Barta's bound for the XY model on an 11-site fragment of the triangular lattice

For 11 spins 1/2, H = Σ (−SᵢˣSⱼˣ − SᵢʸSⱼʸ) over 14 bonds: 1–3, 1–4, 2–3, 2–5, 3–4, 3–5, 5–6, 6–7, 7–8, 7–9, 8–9, 9–10, 9–11, 10–11. Bound the lowest energy E with total Sᶻ = 1/2, and the step from E to the lowest energy with Sᶻ = 3/2.

Bounds are rounded outwards (lower ones down, upper ones up) unless marked “about”, and the stars' minima are rounded down. Errors and the step's range come from the printed bounds.

Every exchange element is −1/2, though the graph has odd loops, so E ≥ min Hψ/ψ for any ψ > 0 on the 462 configurations with 5 spins down. If a counts antiparallel bonds, ψ = 1 has Hψ/ψ = −0.5a. As a is at most 10 and averages 14×2×5×6/(11×10) = 84/11, −5 ≤ E ≤ −3.818.

Take ψ = tᵃ with t = 1.18. Exchanging an antiparallel bond's spins adds −½t^(the change in a) to the diagonal energy. The worst configuration at each a:
a | configurations | down spins of the worst | Hψ/ψ
10 | 61 | {1,2,6,8,10} | −½(6 + 4t⁻¹) ≥ −4.695
9 | 110 | {1,2,6,7,10} | −½(3t + 5 + t⁻¹) ≥ −4.694
8 | 87 | {1,5,6,7,10} | −½(4t + 4) ≥ −4.360
7 | 98 | {1,4,6,7,10} | −½(t³ + 2t² + 2t + 2) ≥ −4.394
6 | 49 | {1,4,6,10,11} | −½(4t² + 2t) ≥ −3.965
5 | 36 | {1,4,6,7,8} | −½(2t³ + 3t²) ≥ −3.732
4 | 13 | {2,5,6,7,8} | −½(2t³ + 2t²) ≥ −3.036
3 | 6 | {1,3,4,5,6} | −½(t³ + t² + t) ≥ −2.108
1 | 2 | {1…5} | −½(t³) ≥ −0.822
So E ≥ −4.695. Raising t worsens the row a = 9, and lowering it a = 10. Numerically, those values of a hold 42% and 34% of the true state's weight.

For comparison, a star of d bonds with Sᶻ = m has its lowest level at −Δ/4 − ½√((d+1)²/4 + (Δ² − 1)m²) if |m| ≤ (d − 1)/2, where Δ = 0 is the zz coupling. Its polarized states, at Δd/4, lie higher. H is half the sum of the stars of 2, 3 and 4 bonds around every site, with the minima −½√(1.5² − 1×0.5²), −4/4 and −½√(2.5² − 1×0.5²), so E ≥ ½(−7×0.708 − 2×1 − 2×1.225) = −4.703.

The eigenvector certifies −4.29628 ≤ E ≤ −4.29627. Barta's and Rayleigh's bounds, each optimized, with parameters counted after symmetry and errors relative to that upper end:
  tᵃ (1 parameter): −4.695 (9.3%) and −4.183 (2.6%)
  a factor per bond and site (10 parameters): −4.454 (3.7%) and −4.232 (1.5%)
  + pairs at distance 2 (15 parameters): −4.329 (0.76%) and −4.29580 (0.011%)
  + all pairs (20 parameters): −4.312 (0.37%) and −4.29601 (0.0061%)
Rayleigh's best t is about 1.324, and at its unrounded value Barta's bound is about −5.2.

With 4 spins down, such functions give [−4.067, −4.04241]. So by them alone the step lies between −4.067 + 4.29601 = 0.22901 and −4.04241 + 4.312 = 0.26959. That sector's eigenvector certifies [−4.04276, −4.04275], and the two eigenvectors narrow the difference to [0.25351, 0.25353].